³⁷Ar in the d3/2–f7/2 shell model with a Gaussian force, spin 7/2

³⁷Ar is modelled as two protons and three neutrons outside an inert ³²S core, in the finite basis of the orbits 0d3/2 and 0f7/2 at ε = 0 and 2.9 MeV. They interact only through the force v exp(−r₁₂²/b²), for oscillator orbitals of length b, with v = −30, −30, 6 and 6 MeV in triplet-even, singlet-even, triplet-odd and singlet-odd states. Bound E, the lowest of the 197 levels with spin I = 7/2 and either parity.

Bounds are rounded outwards (lower ones down, upper ones up). Gaps come from the printed numbers.

Diagonal elements of the interaction V, in MeV:
d3/2–d3/2, J = 0…3: −1.40, −1.21, −0.35, −1.93
d3/2–f7/2, J = 2…5: −2.39, −1.29, −0.73, −1.81 (T = 0) and 0.34, −0.12, 0.11, −1.45 (T = 1)
f7/2–f7/2, J = 0…7: −1.79, −0.94, −0.65, −0.77, −0.28, −0.79, −0.14, −1.94
Between J = 0 pairs in d3/2, f7/2, V ≈ [−1.40, −1.71; −1.71, −1.79].

Average over all determinants of protons (d3/2)², neutrons (d3/2)³. Pair counts times means of the unrounded V, isospin 0 then 1, are 3.75·(−1.718) + 6.25·(−0.528) for d3/2–d3/2. With Σε = 0, this centroid, taken without regard to spin, is −9.74.

H is the sum over 10 pairs of V + (ε₁ + ε₂)/4, whose lowest eigenvalues, with their (J, T), are at least −2.662 (0⁺, 1), −2.009 (3⁺, 0), −1.738 (1⁺, 0) and −1.667 (2⁻, 0). So E ≥ 10·(−2.662) ≥ −26.62. By Sasaki's bound one pair state holds at most (5 − 1)/2 = 2 pairs, so filling the multiplets gives E ≥ 6·(−2.662) + 4·(−2.009) ≥ −24.01.

Minimizing ⟨H⟩ over two-body density matrices that obey necessary conditions gives a lower bound. Coupled to good angular momentum, the matrix has 24 entries, with ⟨I²⟩ = 63/4 (which fixes the spin only on average) and ⟨T²⟩ ≥ 3/4. D, Q and G require ⟨O†O⟩ ≥ 0 for O = aa, a†a† and a†a, and T1 and T2 require ⟨O†O + OO†⟩ ≥ 0 for a†a†a† and a†a†a, in blocks labelled by the rank, parity and isospin of O. Where a row's optimum clearly violates a block not yet imposed, one is named.
conditions | blocks, largest size | E ≥ | gap | violated eigenvalue | time
D | 16, 2 | −20.72 | 793% | G(3⁺, 0): −0.71 | 10 ms
DQ | 32, 2 | −20.72 | 793% | G(3⁺, 0): −0.71 | 20 ms
DG | 40, 2 | −14.24 | 266% | T2(3/2⁺, 1/2): −0.048 | 30 ms
DQG | 56, 2 | −14.24 | 266% | T2(3/2⁺, 1/2): −0.048 | 40 ms
+T1 | 89, 7 | −14.24 | 266% | T2(3/2⁺, 1/2): −0.048 | 80 ms
+T2 | 128, 20 | −13.33 | 192% | – | 0.2 s
From above, diagonalization in the better parity sector (494 states, 30 ms) gives −10.97. So −13.33 ≤ E ≤ −10.97 MeV, with the lower bound from the +T2 row, whose own certificate isn't printed. Gaps to that upper bound are shares of 1.23 MeV, the trial state's gain below the centroid.

In the trial state, the DQG certificate's squares make up its gap of 3.27 MeV (G 90%, D 10%). Of its 24 G blocks, these matter most. Listed, from unrounded values, are the lowest eigenvalue at the DQ optimum, the MeV lost if the block is dropped, its squares' value in the trial state, and the main transitions in its leading square.
block | eigenvalue | loss | value | transitions
(2⁻, 0) | −0.20 | 0.83 | 0.33 | 94% f7/2→d3/2, 6% d3/2→f7/2
(3⁺, 0) | −0.71 | 0.57 | 1.35 | 60% d3/2→d3/2, 40% f7/2→f7/2
(2⁻, 1) | 0.03 | 0.26 | 0.36 | 94% f7/2→d3/2, 6% d3/2→f7/2
(3⁻, 0) | −0.24 | 0.15 | 0.32 | 89% f7/2→d3/2, 11% d3/2→f7/2
(5⁻, 0) | −0.22 | 0.14 | 0.32 | 86% f7/2→d3/2, 14% d3/2→f7/2
(5⁺, 0) | −0.07 | 0.017 | 0.04 | 100% f7/2→f7/2
(4⁻, 0) | −0.20 | 0.010 | 0.09 | 91% f7/2→d3/2, 9% d3/2→f7/2
(0⁺, 1) | −0.08 | 0.0099 | 0.02 | 98% f7/2→f7/2

The orbits' occupations (uncertified), and the number of pairs in the fullest J = 0 isotriplet:
optimum | d3/2 | f7/2 | pairs
DQ | 3.30 | 1.70 | 6.00
DQG | 3.96 | 1.04 | 2.45
+T1 | 3.96 | 1.04 | 2.45
+T2 | 4.18 | 0.82 | 2.26
diagonalization | 4.75 | 0.25 | 0.73

The lowest level of each of these spins, with the same H, has these two lower bounds and upper bound:
I | DQG | +T2 | E ≤
1/2 | −14.53 | −13.82 | −10.09
3/2 | −14.49 | −13.74 | −12.51
5/2 | −14.40 | −13.58 | −10.52
7/2 | −14.24 | −13.33 | −10.97
9/2 | −14.02 | −12.98 | −9.51
11/2 | −13.65 | −12.52 | −10.11
13/2 | −13.18 | −11.93 | −8.23
These figures can't order I = 1/2, 5/2, 7/2, 9/2 or 11/2 against I = 3/2. Above the I = 3/2 level, I = 13/2 lies at 0.58 to 5.51 MeV. A mixture of the I = 3/2 and 11/2 trial states has the same ⟨I²⟩ as I = 7/2 and an energy of at most −11.61, so no further positivity condition could lift that spin's bound above that energy.